Young-diagram inequalities for an SU(3) strip with two sites, one triangle and one square per cell

For each n ∈ ℤ, the sites aₙ and bₙ have three states (colours), P swaps two sites, and

H = Σₙ [2 [P(aₙ, bₙ) + P(bₙ, aₙ₊₁) + P(bₙ, bₙ₊₂)] + P(aₙ, aₙ₊₁)].

Bound the ground-state energy per cell, e, in exact rationals.

Bounds and percentage ranges are rounded outwards (lower ends down, upper ends up), but values after ≈ are rounded to the nearest. The gap and percentages come from the printed bounds.

Averaged over n, let x = ⟨P(aₙ, bₙ) + P(bₙ, aₙ₊₁)⟩/2, y = ⟨P(aₙ, aₙ₊₁)⟩ and z = ⟨P(bₙ, bₙ₊₂)⟩, so that e = 4x + y + 2z. A block here is two groups of sites, with one coupling inside each and one between them. The sum P(A) of all swaps in a group equals Σ(column − row) over the boxes of its Young diagram, which has at most three rows and is written by row lengths. The swaps across are P(A; B) = P(A ∪ B) − P(A) − P(B), and α⊗β → γ gives the diagrams of A, B and A ∪ B. A block's lowest level, averaged over its images under the lattice's symmetries, is a linear inequality on the means, and a linear program combines these.

Single bonds give x ≥ −1, y ≥ −1 and z ≥ −1, so e ≥ −4 − 1 − 2 = −7. Such blocks of three gain nothing in x, y and z alone.

Blocks of four sites:
- P(b₁, a₃; a₂, b₃) is least for [11]⊗[2] → [211], at −2 + 1 − 1 = −2, tied with [2]⊗[11] → [211] and [2]⊗[2] → [22], so 2x + y + z ≥ −2 (the last optimum had −4).
- P(a₁, a₂, b₃; b₁) is least for [21]⊗[1] → [211], at −2 − 0 = −2, so 2x + z ≥ −2 (was −3).
Then e = (2x + y + z) + (2x + z) ≥ −2 − 2 = −4. An optimal point is x = −2/3, y = 0, z = −2/3.

Blocks of up to five sites:
- 2P(a₁, a₂; b₁) − P(a₁, a₂) is least for [11]⊗[1] → [111], at 2(−3 + 1) − (−1) = −3, tied with [2]⊗[1] → [21], so 4x − y ≥ −3.
- P(b₁, a₃, a₄, b₅; b₃) is least for [22]⊗[1] → [221], at −2 − 0 = −2, tied with [31]⊗[1] → [311], so x + z ≥ −1 (was −4/3).
Then e = (1/5)(4x − y) + (6/5)(2x + y + z) + (4/5)(x + z) ≥ −3/5 − 12/5 − 4/5 = −19/5 = −3.8. An optimal point is x = −4/5, y = −1/5, z = −1/5. Such blocks of six gain nothing in x, y and z alone.

Bring in the uncoupled p = ⟨P(bₙ, bₙ₊₁)⟩, which must cancel in the end:
- P(b₁, b₂, a₃, a₄, b₅; b₃) is least for [32]⊗[1] → [321], at 0 − 2 = −2, tied with [41]⊗[1] → [411], so 2x + 2z + p ≥ −2.
- 2P(b₁, b₂; a₂) − P(b₁, b₂) is least for [11]⊗[1] → [111], at 2(−3 + 1) − (−1) = −3, tied with [2]⊗[1] → [21], so 4x − p ≥ −3.
Then e = (2x + y + z) + (1/2)(x + z) + (1/4)(2x + 2z + p) + (1/4)(4x − p) ≥ −2 − 1/2 − 1/2 − 3/4 = −15/4 = −3.75. An optimal point is x = −3/4, y = −1/4, z = −1/4, p = 0.

All two-group blocks of up to six among nine consecutive sites (ordered a₁, b₁, a₂, …), with 12 unknowns, stay at −15/4. The uncoupled p was picked with hindsight, by trying subsets of the means in this program's certificate.

From above, take products of antisymmetrized blocks. A swap is −1 inside one, and between blocks its mean is the chance of equal colours. Periods of 1, 2, 3 and 4 cells were searched.
- Single sites, repeated every three cells: give colour 1 to a₁, b₂, colour 2 to b₁, a₃ and colour 3 to a₂, b₃. Then x = 0, y = 0 and z = 0, so e ≤ 0.
- Pairs, repeated every three cells: antisymmetrize b₁a₂ in colours {1, 2} and a₃b₃ in colours {1, 2}; give colour 3 to a₁, b₂. Then x = (4×0 − 2×1)/6 = −1/3, y = (2×0 + 1/2)/3 = 1/6 and z = (1/2 + 2×0)/3 = 1/6, so e ≤ −5/6 ≈ −0.8333.
- Up to three sites, repeated every three cells: antisymmetrize a₁b₁a₂ in a singlet and b₂a₃b₃ in a singlet. Then x = (−4×1 + 2×1/3)/6 = −5/9, y = (−1 + 2×1/3)/3 = −1/9 and z = 1/3, so e ≤ −5/3 ≈ −1.6667.

Numerically, weighted clusters of 9 sites certify e ≥ −3.381 (3 s), and a matrix-product state of bond dimension 32 certifies e ≤ −2.983 (3 s). The gap between the rational bounds −15/4 and −5/3 is 2.08, about 39% of the best upper bound's depth below the infinite-temperature energy of 7/3. By the numerical bounds, the rational lower bound's own error is 17 to 37% of that gap.

The matrix-product state has x = −0.571, y = −0.302, z = −0.198 and p = 0.258 (uncertified).

With coupling J on the x and z bonds, e = 2Jx + y + Jz. Leaving out the uncoupled pairs, the inequalities above give:

J | optimal x, y, z | e ≥
0 to 1 | 0, −1, −1 | −1 − J
1 to 4 | −4/5, −1/5, −1/5 | −1/5 − (9/5)J